A particle in a dodecomino

· A · · ·
B C · D ·
E F G H I
· J K L ·

A to L are unit squares. Bound the lowest eigenvalue λ of the continuum −∇² in the lettered region, with ψ = 0 on its walls. Is the five-point finite-difference eigenvalue a bound here?

Bounds are rounded outwards (lower ones down, upper ones up). Gaps and percentages come from the printed bounds.

Enlarging the region lowers λ, so the enclosing 5×4 box gives λ ≥ π²(1/25 + 1/16) ≥ 1.011. Rounding it into a disc of the same area 12 also lowers it (Faber–Krahn), so λ ≥ 2.4048²π/12 ≥ 1.514. Along a wall-to-wall chord of length ℓ, the kinetic energy is at least π²/ℓ² per unit probability. Summed over the axis-parallel chords through a point, 1/ℓ² is 1/25 + 1/16 = 41/400 in F; 1/25 + 1/9 = 34/225 in H; 1/16 + 1/9 = 25/144 in J; 1/9 + 1/9 = 2/9 in L; 1/25 + 1/4 = 29/100 in E and G; 1/16 + 1/4 = 5/16 in C; and no less in A, B, D, I and K. So λ ≥ 41π²/400 ≥ 1.011.

The inscribed 3×2 rectangle FGHJKL gives λ ≤ 13π²/36 ≤ 3.565. A better trial state mixes the normalized ground states of three rectangles, each extended by zero: u₁ on FGHJKL (3×2, level 3.565), u₂ on BCEF (2×2, level 4.935) and u₃ on ACFJ (1×4, level 10.49). Where they overlap, (∫uᵢuⱼ, ∫∇uᵢ·∇uⱼ) is (0.0593, −0.353) for u₁u₂; (0.214, 0.369) for u₁u₃; (0.509, 1.58) for u₂u₃. These are rounded to the safe side, and ψ = 10u₁ + 4u₂ + u₃ has ∫ψ² ≥ 130.096 and ∫|∇ψ|² ≤ 437.73, so λ ≤ 3.365.

Hersch's method gives each shared edge its own number p, and adds p∫ψ² over that edge to the energy on one side and −p∫ψ² on the other, which changes nothing in total. Each square then separates into intervals with these Robin coefficients at their ends (∞ at walls), and λ is at least the lowest square's level. The table gives each interval's two coefficients and its ground state, with rounded constants and coordinates measured within the square, and adds up the exact levels, each rounded down.

square | x ends: ground state | y ends: ground state | level ≥
A | (∞, ∞): sin(πx) | (−2.7, ∞): sinh(2.67(1−y)) | 9.869 − 7.153 = 2.716
B | (∞, −0.6): sin(1.05x) | (−0.3, ∞): sin(1.35(1−y)) | 1.108 + 1.829 = 2.937
C | (0.6, ∞): sin(1.88(1−x)) | (−1, 2.7): sinh(0.805(1−y) + 0.31) | 3.533 − 0.648 = 2.885
D | (∞, ∞): sin(πx) | (−2.7, ∞): sinh(2.67(1−y)) | 9.869 − 7.153 = 2.716
E | (∞, −1.1): sinh(0.553x) | (∞, 0.3): sin(1.74y) | −0.307 + 3.032 = 2.725
F | (1.1, 0.4): cos(1.12x − 0.78) | (0.7, 1): cos(1.21y − 0.52) | 1.253 + 1.471 = 2.724
G | (−0.4, 0.2): cosh(0.547(1−x) + 0.38) | (0.3, ∞): sin(1.74(1−y)) | −0.300 + 3.032 = 2.732
H | (−0.2, 2.7): sin(1.02(1−x) + 0.36) | (0.3, 2.7): sin(1.33(1−y) + 0.46) | 1.033 + 1.777 = 2.810
I | (−2.7, ∞): sinh(2.67(1−x)) | (∞, ∞): sin(πy) | −7.153 + 9.869 = 2.716
J | (∞, −0.3): sin(1.35x) | (∞, −0.7): sin(0.921y) | 1.829 + 0.847 = 2.676
K | (0.3, 0.7): cos(0.945x − 0.31) | (∞, −0.3): sin(1.35y) | 0.892 + 1.829 = 2.721
L | (−0.7, ∞): sin(0.921(1−x)) | (∞, −0.3): sin(1.35y) | 0.847 + 1.829 = 2.676

Hence λ ≥ 2.676, set by J and L. Subdividing tightens this. Each row below uses the optimal p on its grid for the lower bound, and Rayleigh–Ritz with piecewise biquadratic functions for the upper one. Graded parts grow as 1:3:5:… from both ends.

parts per side | numbers p | functions | lower | upper | gap/upper | time
1 | 14 | 29 | 2.748 | 3.120 | 12% | 8 ms
2 equal | 76 | 153 | 2.893 | 3.086 | 6.3% | 20 ms
4 equal | 344 | 689 | 2.983 | 3.071 | 2.9% | 40 ms
8 equal | 1456 | 2913 | 3.027 | 3.066 | 1.3% | 0.2 s
8 graded | 1456 | 2913 | 3.041 | 3.063 | 0.72% | 0.1 s
16 graded | 5984 | 11969 | 3.0557 | 3.0616 | 0.19% | 0.8 s

The certificate's 2.676 closes 75% of the gap between Faber–Krahn's 1.514 and the upper bound 3.0616.

On a box, the five-point Laplacian always underestimates λ. On this region it gives, in floating point:

spacing | inner points | eigenvalue | verdict
1/2 | 29 | 3.1706 | too high
1/3 | 79 | 3.1496 | too high
1/4 | 153 | 3.1299 | too high
1/6 | 373 | 3.1064 | too high
1/8 | 689 | 3.0939 | too high
1/12 | 1609 | 3.0815 | too high
1/16 | 2913 | 3.0756 | too high
1/24 | 6673 | 3.0699 | too high

So it is not a lower bound here.